Closed-walk bounds for the Γ-matrix Kitaev model on the NiAs net

Eight-level systems, each with seven anticommuting Hermitian matrices Γ that square to 1, sit on the infinite NiAs net (octahedral and trigonal-prismatic sites). Its 3D cell has four sites (A1, A2, B1, B2), and B1(1,0,0) is B1 shifted by (1,0,0) cells. Each cell's twelve bonds are equivalent, with K = 1: A1–B1, A1–B1(1,0,0), A1–B1(0,−1,0), A1–B2, A1–B2(−1,0,0), A1–B2(0,1,0), A2–B1, A2–B1(1,0,0), A2–B1(0,−1,0), A2–B2(0,0,−1), A2–B2(−1,0,−1), A2–B2(0,1,−1).
A site uses a different Γ for each of its bonds in H = Σ K ΓᵢΓⱼ. Bound the ground-state energy per site, e, without assuming a flux sector.

Bounds are rounded outwards (lower ones down, upper ones up). Gaps come from the printed bounds.

Kitaev's mapping turns H into free Majorana fermions with conserved bond signs uᵢⱼ = −uⱼᵢ = ±1. For the best signs, e = −⟨|ε|⟩/2, averaged over the eigenvalues ε of Mᵢⱼ = iKuᵢⱼ. Row sums show |ε| ≤ 6. The moments μₙ = ⟨εⁿ⟩ count closed walks, and odd loops cancel against their reverses. Let w₁, w₂ be the mean product of iu around these loops, from −1 (π flux) to 1:
w₁: A1–B1–A2–B1(1,0,0), six squares a cell
w₂: A1–B2–A1(1,0,0)–B1(1,0,0), six squares a cell
With ΣK² = 6 at A1 and 6 at B1,
  μ₂ = 6
  μ₄ = 66 + 12w₁ + 12w₂
  μ₆ = 876 + 360w₁ + 360w₂ + 264v
where −1 ≤ v ≤ 1 averages the 88 further loops a cell that 6 steps can trace.

Cauchy–Schwarz gives e ≥ −√μ₂/2 ≥ −1.2248. An even polynomial that touches t = |ε| from above at 5/2 and 9/2 uses more:
  488025 + 142684t² − 4112t⁴ + 64t⁶ − 493920t = (2t − 5)²(2t − 9)²(241 + 56t + 4t²) ≥ 0.
Averaging gives 493920⟨|ε|⟩ ≤ 1128801 − 26304w₁ − 26304w₂ + 16896v, which is at most 1198305, at w₁ = −1, w₂ = −1 and v = 1. So e ≥ −26629/21952 > −1.2131.

For a trial sector, take u = 1 along each bond as listed, but −1 on A1–B1(1,0,0), A1–B1(0,−1,0), A2–B2(−1,0,−1), A1(0,1,0)–B2(0,1,0), A2(0,1,0)–B1(0,1,0) and A2(0,1,0)–B1, repeated by (1,2,0), (1,0,0) and (0,0,1). Then w₁ = −1/3 and w₂ = −1, and this sector has μ₄ = 50 and μ₆ = 468. Hölder's inequality gives e ≤ −√(μ₂³/μ₄)/2 ≤ −1.0392, and polynomials under |ε| of degree 8 and 32 give −1.1299 and −1.1503. An uncertified band sum is −1.1507.

Any even polynomial above |ε| on [0, 6] bounds e from below once every loop is given its worst flux. A linear program picks one of each degree, and Sturm's theorem checks it. The last two columns describe the uncertified optimum, and like the gap they use the loop relations.
degree | loop types | e ≥ | with loop relations | relative gap to −1.1503 | touches at t | w₁, w₂
2 | 0 | −1.2248 | −1.2248 | 6.5% | 2.4 | –
4 | 2 | −1.2161 | −1.2041 | 4.7% | 2.4, 6.0 | −0.33, −1
6 | 8 | −1.2126 | −1.1591 | 0.77% | 1.7, 3.4 | −0.25, −0.88
8 | 67 | −1.2126 | −1.1572 | 0.60% | 1.6, 3.3 | −0.33, −0.87
Two loops of type 1 merge into one of type 1, whose sign is their product. That relation requires −3w₁ ≤ 1. Without the relations, the optimum at degree 4 has w₁ = −1, which makes the left side 3.

The best lower bound is the table's entry for degree 8 with loop relations, from a separate polynomial that isn't printed. So −1.1572 ≤ e ≤ −1.1503. At degree 8 with the loop relations, w₁ ≥ −0.1 would force e ≥ −1.1502, so over 55% of those squares have π flux; and w₂ ≥ −0.4 would force e ≥ −1.1502, so over 70% of those squares have π flux.